One electron in Li₂He₄¹³⁺, with neighbouring nuclei 0.8 bohr apart

Nuclei of charges 3, 3, 2, 2, 2 and 2 are fixed at the corners ±x, ±y and ±z of a regular octahedron of edge 0.8 bohr. In atomic units and in the continuum, an electron has h = −∇²/2 − Σ Zₖ/rₖ. Bound its lowest level E.

Final and intermediate bounds are rounded outwards (lower ones down, upper ones up), with their coefficients and those of P rounded in the safe direction and distances between nuclei down. Gaps come from the printed bounds.

1. The united atom. With kinetic shares 3/14, 3/14, 1/7, 1/7, 1/7, 1/7, h is an average of atoms of charge 14, so E ≥ −14²/2 = −98.

2. One function on each nucleus. With K = (κ² − ∇²)/2, each 1/rₖ is K/κ on e^(−κrₖ) and at most K/(2κ) on its K-orthogonal complement (Coulomb Sturmians). In K's inner product their normalized overlap is S = (1 + κd)e^(−κd) at distance d. So h's nth level is at least −κ²/2 if Σ Zₖ + λₙ ≤ 2κ, where λₙ is the nth largest eigenvalue of SₖₗZₗ.
At κ = 8.52, S is at most 0.0086 (d = 0.8) and 0.0007 (d = 0.8√2), and λ₁ is at most the largest row sum with the weights 1, 1, 0.053, 0.053, 0.053, 0.053:
nuclei 1 and 2: 3 + 0.424·0.0086 + 3·0.0007 ≤ 3.006
nuclei 3, 4, 5 and 6: 2 + (6.212·0.0086 + 0.106·0.0007)/0.053 ≤ 3.010
As 14 + 3.010 ≤ 2·8.52, E ≥ −8.52²/2 ≥ −36.30.

3. Sharing between pairs of nuclei. Take a charge 3 from each end of 1–2 and a charge 2 from each end of 3–4, 5–6, and share the kinetic energy in proportion to charge. That makes h an average of diatomics h′ with charges 7 and 7. Rounding a length down only lowers the lowest level of h′ (Lieb and Simon). Let R be a diatomic's length, and r₁ and r₂ the distances to its ends. Put ξ = (r₁ + r₂)/R, η = (r₂ − r₁)/R, x = η² and ψ = (ξ + c)^σ·e^(−pξ)P(x), with σ = 14R/(2p) − 1. Then h′ψ/ψ + 2p²/R² = (GP/P − f)/(2r₁r₂), where y = 1/(ξ + c),
f = σ[2pc + σ + 1 − 2(p(c² − 1) + cσ)y + (σ − 1)(c² − 1)y²] and GP = (1 − x)(p²P − 2P′ − 4xP″) + 4xP′.
By Barta's inequality, P > 0 and GP ≥ P·max f prove that h′ is at least −2p²/R². P comes from the power series, and a polynomial is nonnegative on [0, 1] if its coefficients' running sums are.
R = 1.13, p = 4.47: σ = 15.82/8.94 − 1 ≈ 0.76957, and c = 0.9 gives f ≤ 7.554 + 0.242y + 0.034y² ≤ 7.691 for 0 < y ≤ 1/1.9. P = 1 + 6.14x + 7.69x² + 4.18x³ + 1.31x⁴ has GP − 7.691P = 0.0099 + 0.039086x + 0.226605x² − 0.081339x³ + 26.899607x⁴ − 26.174979x⁵, with running sums 0.0099, 0.048986, 0.275591, 0.194252, 27.093859, 0.91888. So h′ ≥ −2·4.47²/1.13² ≥ −31.30.
R = 1.13, p = 4.47: σ = 15.82/8.94 − 1 ≈ 0.76957, and c = 0.9 gives f ≤ 7.554 + 0.242y + 0.034y² ≤ 7.691 for 0 < y ≤ 1/1.9. P = 1 + 6.14x + 7.69x² + 4.18x³ + 1.31x⁴ has GP − 7.691P = 0.0099 + 0.039086x + 0.226605x² − 0.081339x³ + 26.899607x⁴ − 26.174979x⁵, with running sums 0.0099, 0.048986, 0.275591, 0.194252, 27.093859, 0.91888. So h′ ≥ −2·4.47²/1.13² ≥ −31.30.
Hence E ≥ −(3/7)·31.30 − (4/7)·31.30 = −31.3.

4. A ball around each nucleus. For any vector field F, −∇² ≥ div F − F². Take F outward, of size Z(1 − x²) with x = r/a, in disjoint balls of radius a, and zero outside. In a ball that leaves the potential −W, with W ≤ Z²(1 − x²)²/2 + 2Zx/a + Σ Zₖ/(dₖ − ax), summed over the other nuclei at distances dₖ. That sum is convex, so it lies below its chord. The resulting quartic is convex for x ≥ 0.6, and below that x² − x⁴/2 ≥ 0.82x². Outside the balls the attraction is harmonic, so it peaks on a surface, where it's below W. Hence E ≥ −max W.
Nuclei 1 and 2, a = 0.4: the chord runs from 8/0.8 + 3/1.131 ≤ 12.66 to 8/0.4 + 3/0.731 ≤ 24.11, so
W ≤ 17.16 + 26.45x − 9x² + 9x⁴/2 ≤ max(17.16 + 0.6·26.45 − 0.36·7.38, 39.11) = 39.11.
Nuclei 3, 4, 5 and 6, a = 0.4: the chord runs from 10/0.8 + 2/1.131 ≤ 14.27 to 10/0.4 + 2/0.731 ≤ 27.74, so
W ≤ 16.27 + 23.47x − 4x² + 2x⁴ ≤ max(16.27 + 0.6·23.47 − 0.36·3.28, 37.74) = 37.74.
So E ≥ −39.11.

5. A trial state. Put (3 + 3s + s²)e^(−s) at the centre of charge, with s = 5r. Its kinetic energy is (3/22)·5², and its potential is 5·v(s), with v = 1/s − (1/s + 148/99 + 98s/99 + 4s²/11 + 2s³/27 + 2s⁴/297)e^(−2s).
Charge 14 at distance 0.8√(1/2): s ≤ 2.8285 and v ≥ 0.31978.
So E ≤ (3/22)·5² − 5·(14·0.31978) ≤ −18.97.

Result: −31.3 ≤ E ≤ −18.97. Relative to the trial state's total binding, 18.97, the gaps are 417% (united atom), 91.4% (Sturmians), 65.0% (pairs of nuclei) and 106% (balls). A Gaussian basis gives −19.62 (uncertified), 11.68 above the lower bound and 0.65 below the upper. The nuclei repel by 64/0.8 + 17/(0.8√2) ≥ 95.02, so the total is at least 63.72, above the −9/2 of separated nuclei.

Second case. Nuclei of charges 3, 3, 2, 2, 2 and 2 are fixed at the corners ±x, ±y and ±z of a regular octahedron of edge 1.65 bohr.

1. The united atom. As in the last case.

2. One function on each nucleus.
At κ = 8.51, S is at most 0.0001 (d = 1.65) and 0.0001 (d = 1.65√2), and λ₁ is at most the largest row sum with the weights 1, 1, 0.01, 0.01, 0.01, 0.01:
nuclei 1 and 2: 3 + 0.08·0.0001 + 3·0.0001 ≤ 3.001
nuclei 3, 4, 5 and 6: 2 + (6.04·0.0001 + 0.02·0.0001)/0.01 ≤ 2.061
As 14 + 3.001 ≤ 2·8.51, E ≥ −8.51²/2 ≥ −36.22.

3. A ball around each nucleus.
Nuclei 1 and 2, a = 0.825: the chord runs from 8/1.65 + 3/2.333 ≤ 6.135 to 8/0.825 + 3/1.508 ≤ 11.69, so
W ≤ 10.635 + 12.83x − 9x² + 9x⁴/2 ≤ max(10.635 + 0.6·12.83 − 0.36·7.38, 18.965) ≤ 18.97.
Nuclei 3, 4, 5 and 6, a = 0.825: the chord runs from 10/1.65 + 2/2.333 ≤ 6.918 to 10/0.825 + 2/1.508 ≤ 13.45, so
W ≤ 8.918 + 11.39x − 4x² + 2x⁴ ≤ max(8.918 + 0.6·11.39 − 0.36·3.28, 18.308) ≤ 18.31.
So E ≥ −18.97.

4. A trial state. Put e^(−s) at nucleus 1, with s = 3r. Its kinetic energy is (1/2)·3², and its potential is 3·v(s), with v = 1/s − (1/s + 1)e^(−2s).
Charge 3 at the centre: v = 1.
Charge 8 at distance 1.65: s = 4.95 and v ≥ 0.20195.
Charge 3 at distance 1.65√2: s ≤ 7.0004 and v ≥ 0.14284.
So E ≤ (1/2)·3² − 3·(3 + 8·0.20195 + 3·0.14284) ≤ −10.63.

Result: −18.97 ≤ E ≤ −10.63. Relative to the trial state's total binding, 10.63, the gaps are 822% (united atom), 241% (Sturmians) and 78.5% (balls). A Gaussian basis gives −11.09 (uncertified). The nuclei repel by 64/1.65 + 17/(1.65√2) ≥ 46.07, so the total is at least 27.1, above the −9/2 of separated nuclei.

Third case. Nuclei of charges 3, 3, 2, 2, 2 and 2 are fixed at the corners ±x, ±y and ±z of a regular octahedron of edge 3 bohr.

1. The united atom. As in the last case.

2. A ball around each nucleus.
Nuclei 1 and 2, a = 1.5: the chord runs from 8/3 + 3/4.242 ≤ 3.374 to 8/1.5 + 3/2.742 ≤ 6.428, so
W ≤ 7.874 + 7.054x − 9x² + 9x⁴/2 ≤ max(7.874 + 7.054²/(4·7.38), 10.428) = 10.428.
Nuclei 3, 4, 5 and 6, a = 1.5: the chord runs from 10/3 + 2/4.242 ≤ 3.805 to 10/1.5 + 2/2.742 ≤ 7.397, so
W ≤ 5.805 + 6.259x − 4x² + 2x⁴ ≤ max(5.805 + 0.6·6.259 − 0.36·3.28, 10.064) = 10.064.
So E ≥ −10.428.

3. A trial state. Put e^(−s) at nucleus 1, with s = 3r. Its kinetic energy is (1/2)·3², and its potential is 3·v(s), with v = 1/s − (1/s + 1)e^(−2s).
Charge 3 at the centre: v = 1.
Charge 8 at distance 3: s = 9 and v ≥ 0.11111.
Charge 3 at distance 3√2: s ≤ 12.728 and v ≥ 0.078566.
So E ≤ (1/2)·3² − 3·(3 + 8·0.11111 + 3·0.078566) ≤ −7.873.

Result: −10.428 ≤ E ≤ −7.873. Relative to the trial state's total binding, 7.873, the gaps are 1145% (united atom) and 32.5% (balls). The nuclei repel by 64/3 + 17/(3√2) ≥ 25.340, so the total is at least 14.912, above the −9/2 of separated nuclei.